Free energy of the Ising model with four-spin terms on the square lattice

The infinite square lattice has a site at each integer (x,y). Bonds join sites that differ by (1,0) or (0,1). Each site has a spin + or −, and δᵢⱼ is 1 for equal spins and 0 otherwise. Likewise tᵢⱼₖₗ = 1 marks four spins whose product is +. The Boltzmann weight has a factor (1/3)^δᵢⱼ for each bond and (3/4)^(tᵢⱼₖₗ) for each set of four sites that form a ring of bonds. Bound κ = lim Z^(1/N), where Z sums these weights on a rectangle of N sites with free boundaries. The free energy per site is −kT ln κ.

Bounds are rounded outwards (lower ones down, upper ones up), and the gaps between them come from the printed numbers.

Let λₙ and μₙ be the growth factors of Z per row on an open strip and on a cylinder, with rows of n sites. Building Z column by column instead uses a matrix S that is symmetric, because the weights are mirror symmetric. Rayleigh's principle for S, with half of a strip as trial vector, gives κ^(n−m) ≥ λₙ/λₘ for odd m < n, and tr Sⁿ gives κⁿ ≤ μₙ for even n (Calkin–Wilf).

Each growth factor is the top eigenvalue of a transfer matrix T. Rows equivalent under spatial symmetry or exchanging + with − form one class. Entry (i, j) sums the weights of all rows of class j that can follow one of class i.

Strip of 1, on + alone: λ₁ = 4/3.
Strip of 2, on ++, +−: 18T = [5 12; 4 15], so λ₂ = (10 + √73)/18 ≈ 1.0302.
Cylinder of 2, joined both ways round, on ++, +−: 216T = [15 144; 16 135], so μ₂ = (25 + 4√41)/72 ≈ 0.70295.
Strip of 3, on +++, ++−, +−+: 324T = [21 72 144; 12 111 108; 16 72 189] maps (16, 15, 19) to (4152, 3909, 4927), so 4927/19 ≤ 324λ₃ ≤ 3909/15. Numerically, λ₃ ≈ 0.80149.
Cylinder of 3, on +++, ++−: 1296T = [21 432; 16 477], so μ₃ = (83 + 4√409)/432 ≈ 0.37939.
Strip of 4, on ++++, +++−, ++−+, ++−−, +−+−, +−−+: 7776T = [123 360 1440 108 1728 432; 60 513 900 240 2160 540; 80 300 1539 180 1620 720; 36 480 1080 369 1296 576; 64 480 1080 144 3321 324; 48 360 1440 192 972 1107] maps (26, 28, 27, 23, 36, 24) to (127218, 136464, 131773, 112503, 174908, 116184), so 116184/24 ≤ 7776λ₄ ≤ 127218/26. Numerically, λ₄ ≈ 0.62555.
Cylinder of 4, on ++++, +++−, ++−−, +−+−: 93312T = [369 8640 2592 20736; 240 8217 4320 19440; 144 8640 5625 11664; 256 8640 2592 29889] maps (38, 37, 28, 50) to (1443078, 1406109, 1065852, 1896434), so 1896434/50 ≤ 93312μ₄ ≤ 1065852/28. Numerically, μ₄ ≈ 0.40670.

Each eigenvalue lies between a Rayleigh quotient and the largest ratio (Tv)ᵢ/vᵢ of a positive vector (Collatz–Wielandt), and what follows uses those enclosures unrounded, or the exact values. The table skips some odd n, takes the best m, and gives the least gap so far in ln κ over the estimated entropy, Δ ≈ 0.26 per site.
n | m | κ ≥ | κ ≤ | gap/Δ | time
2 | 1 | 0.7726 | 0.8385 | 31% | <0.01 s
3 | 1 | 0.7753 | – | 30% | <0.01 s
4 | 3 | 0.7804 | 0.7986 | 8.9% | <0.01 s
5 | 3 | 0.7812 | – | 8.5% | <0.01 s
6 | 5 | 0.7828 | 0.7917 | 4.3% | <0.01 s
8 | 7 | 0.7840 | 0.7894 | 2.6% | <0.01 s
10 | 9 | 0.7848 | 0.7884 | 1.8% | 0.03 s
12 | 11 | 0.7852 | 0.7879 | 1.3% | 0.05 s
14 | 13 | 0.7856 | 0.7876 | 0.98% | 0.2 s
16 | 15 | 0.7859 | 0.7875 | 0.78% | 0.9 s

Parity matters here: μ₃^(1/3) = 0.724 is below κ.

Altogether −0.2410 ≤ ln κ ≤ −0.2388. With all weights raised to the powers 1 ∓ 0.1, μ₁₆ gives κ ≤ 0.8323 and κ ≤ 0.7533. As ln κ is convex in that power, chords to κ ≥ 0.7859 bound its slope, the mean log weight per site: −0.58 ≤ ⟨ln w⟩ ≤ −0.42. So the entropy has 0.17 ≤ ln κ − ⟨ln w⟩ ≤ 0.35.